Choosing moments to bound the energy of a C₁₂H₁₂ hydrocarbon with one hexagon in the Pariser–Parr–Pople model

The molecule is C₁₂H₁₂, with the SMILES C=CC=CC(=C)c1ccccc1. Its 12 carbons, numbered in that order, have one π orbital each, and the 12 bonds are 1–2–3–4–5–6, 7–8–9–10–11–12, 5–7 and 7–12. The Hamiltonian is H = −Σ tᵢⱼhᵢⱼ + U Σ nᵢ↑nᵢ↓ + Σ Vᵢⱼ(nᵢ − 1)(nⱼ − 1), where hᵢⱼ = Σσ (c†ᵢσ cⱼσ + h.c.) hops along a bond. The hopping tᵢⱼ is 2.6 eV on 1–2, 3–4 and 5–6, 2.2 eV on 2–3, 4–5 and 5–7, and 2.4 eV on the other bonds, with U = 11.26 eV. The geometry is idealized as flat, with bonds of 1.4 Å, regular rings, radial bonds from the rings and 120° angles in the chains; 1–2–3–4, 2–3–4–5, 3–4–5–7 and 4–5–7–8 are trans. The last sum has each pair of atoms once. At r Å apart, Vᵢⱼ is Ohno's form U/√(1 + (Ur/14.4)²) rounded to 0.01 eV, which at the shortest distances gives 7.59 eV at 1.40 Å, 5.25 eV at 2.425 Å and 4.68 eV at 2.80 Å.

E₀ is the lowest energy of this finite lattice model with 12 π electrons. Which of 11 families of constraints raise a lower bound on it most?

Bounds are rounded outwards (lower ones down, upper ones up), and in the table of candidates, shares between 1.5% and 2% are rounded down. Unless stated otherwise, gaps and percentages come from the printed numbers.

The Hückel levels are ±5.257, ±4.283, ±3.403, ±2.400, ±2.116 and ±1.249 eV, so 12 free electrons close a shell below a gap of 2.498 eV, at a total of −37.42 eV. With the interaction, the best determinant found gives E₀ ≤ −25.33863 eV, and a Lanczos vector of spin 0 over 853,776 determinants gives E₀ ≤ −27.10472 eV. Their difference, 1.76609 eV, serves as the correlation energy.

A ground state makes the matrix ⟨A†B⟩ positive semidefinite for A, B in any list of operators, and has ⟨A†(Σnᵢ − 12)⟩ = 0, so the least ⟨H⟩ under these conditions is a lower bound. The first list has 1, cᵢσ, nᵢ, nᵢ↑nᵢ↓, cᵢ↑cᵢ↓, the spins Sᵢ and their adjoints. Averaging over spin rotations and particle–hole conjugation leaves 312 unknown moments, and the bound is −37.41616 eV, which up to rounding is no better than dropping the interaction. No state has the optimal moments found. They make atom 2 empty, single and double with probabilities p₀ = 0.000, p₁ = 1.000 and p₂ = 0.000, for which Cauchy–Schwarz limits √(⟨h₁₂⟩² + ⟨h₂₃⟩²) to √(8p₁)(√p₀ + √p₂) = 0.00, yet they have √(1.817² + 0.826²) = 2.00.

At atom 5 the equations of motion are
  [c₅↑, H] = −2.2c₄↑ − 2.6c₆↑ − 2.2c₇↑ + 11.26n₅↓c₅↑ + φc₅↑,
  [n₅↓c₅↑, H] = 11.26n₅↓c₅↑ + φn₅↓c₅↑ − 2.2(n₅↓c₄↑ − S⁻₅c₄↓ + c†₄↓c₅↑c₅↓) − 2.6(n₅↓c₆↑ − S⁻₅c₆↓ + c†₆↓c₅↑c₅↓) − 2.2(n₅↓c₇↑ − S⁻₅c₇↓ + c†₇↓c₅↑c₅↓),
where φ = 7.59(n₄ − 1) + 7.59(n₆ − 1) + 7.59(n₇ − 1) + 5.25(n₃ − 1) + … is the potential of the other atoms.
They suggest some of these 11 candidates, each taken together with adjoints, spin-rotated images and i ↔ j:
- Hubbard operators: nᵢ↓cᵢ↑ on the 12 atoms
- bond hops: c†ᵢσ cⱼσ′ on the 12 bonds
- spin-dressed electrons: Sᶻᵢcⱼ↑ + S⁻ᵢcⱼ↓ on the 12 bonds
- charge-dressed electrons: nᵢcⱼ↑ on the 12 bonds
- pair-dressed holes: c†ⱼ↓cᵢ↑cᵢ↓ on the 12 bonds
- spin twists: Sᵢ×Sⱼ on the 12 bonds
- distant spin dressings: Sᶻᵢcₖ↑ + S⁻ᵢcₖ↓ on the 14 pairs i, k two bonds apart
- distant hops: c†ᵢσ cₖσ′ on the 14 pairs i, k two bonds apart
- two-site density matrices: ρ ⪰ 0 on the 12 bonds
- three-site density matrices: ρ ⪰ 0 on the 14 connected triples
- stationarity conditions: ⟨[H, A†B]⟩ = 0, true of any eigenstate, for A and B of the form cᵢ↑ or nᵢ↓cᵢ↑

Each round tries every candidate left. The table gives the share of the remaining gap that it closes, and the best is kept. A row ends when its family is kept. We stop after five rounds. Figures for sets whose bounds aren't printed use unrounded values.

candidate | round 1 | round 2 | round 3 | round 4 | round 5
Hubbard operators | 54% | 4% | 0.5% | 1% | 0.3%
bond hops | 88%
spin-dressed electrons | 0% | 8% | 3% | 9% | 1.9%
charge-dressed electrons | 45% | 10% | 0% | 0% | <0.1%
pair-dressed holes | 32% | 4% | 3% | 0% | 0%
spin twists | 0% | 0% | 1% | 29%
distant spin dressings | 0% | 0% | 0.4% | 1% | 0.4%
distant hops | 0% | 49%
two-site density matrices | 24% | 2% | 2% | 0% | 0%
three-site density matrices | 62% | 27% | 13%
stationarity conditions | 0% | 0% | 2% | 3% | 2%

round | added | moments | largest block | seconds for the kept set | E₀ ≥ | gap/correlation energy
1 | bond hops | 682 | 25 | 1.0 | −28.30350 | 68%
2 | distant hops | 1239 | 39 | 3.5 | −27.71811 | 35%
3 | three-site density matrices | 1657 | 39 | 9.2 | −27.64018 | 30%
4 | spin twists | 1813 | 50 | 11 | −27.48744 | 22%
5 | stationarity conditions | 1931 | 50 | 15 | −27.47790 | 21%

The distant hops work together with the bond hops: they raise the bound by under 0.001 eV in round 1, but by 0.58539 eV in round 2. Once the bond hops are in, the gain from three-site density matrices falls from 6.386 eV to 0.322 eV. Leaving one family out of the final set multiplies its gap by 9.1 (bond hops), 1.71 (distant hops), 1.59 (three-site density matrices), 1.40 (spin twists) and 1.03 (stationarity conditions).

Here are some uncertified moments of the optima found, beside the trial state's. Some spin correlations are left out.

moment | round 1 | round 2 | round 5 | trial state
⟨n₁↑n₁↓⟩ | 0.156 | 0.161 | 0.164 | 0.164
⟨n₂↑n₂↓⟩ | 0.179 | 0.171 | 0.182 | 0.182
⟨n₃↑n₃↓⟩ | 0.176 | 0.168 | 0.176 | 0.182
⟨n₄↑n₄↓⟩ | 0.176 | 0.168 | 0.177 | 0.180
⟨n₅↑n₅↓⟩ | 0.191 | 0.184 | 0.192 | 0.194
⟨h₁₂⟩ | 1.711 | 1.742 | 1.759 | 1.771
⟨h₂₃⟩ | 0.778 | 0.701 | 0.683 | 0.658
⟨h₃₄⟩ | 1.607 | 1.640 | 1.660 | 1.679
⟨h₄₅⟩ | 0.798 | 0.724 | 0.694 | 0.647
⟨h₅₆⟩ | 1.607 | 1.616 | 1.646 | 1.693
⟨S₁·S₂⟩ | – | – | −0.439 | −0.445
⟨S₂·S₃⟩ | – | – | −0.081 | −0.071
⟨S₃·S₄⟩ | – | – | −0.399 | −0.398
⟨S₄·S₅⟩ | – | – | −0.081 | −0.066

The mean occupations per one-electron orbital, each rounded on its own, are:

level | round 1 | round 2 | round 5 | trial state
−5.257 | 1.986 | 1.962 | 1.977 | 1.979
−4.283 | 1.973 | 1.962 | 1.962 | 1.969
−3.403 | 1.965 | 1.957 | 1.949 | 1.948
−2.400 | 1.975 | 1.930 | 1.947 | 1.942
−2.116 | 1.956 | 1.946 | 1.926 | 1.929
−1.249 | 1.921 | 1.863 | 1.867 | 1.886
1.249 | 0.079 | 0.137 | 0.133 | 0.114
2.116 | 0.044 | 0.054 | 0.074 | 0.071
2.400 | 0.025 | 0.070 | 0.053 | 0.058
3.403 | 0.035 | 0.043 | 0.051 | 0.052
4.283 | 0.027 | 0.039 | 0.038 | 0.031
5.257 | 0.015 | 0.038 | 0.023 | 0.021

With the multipliers checked in interval arithmetic, the families kept give −27.47790 ≤ E₀ ≤ −27.10472 eV.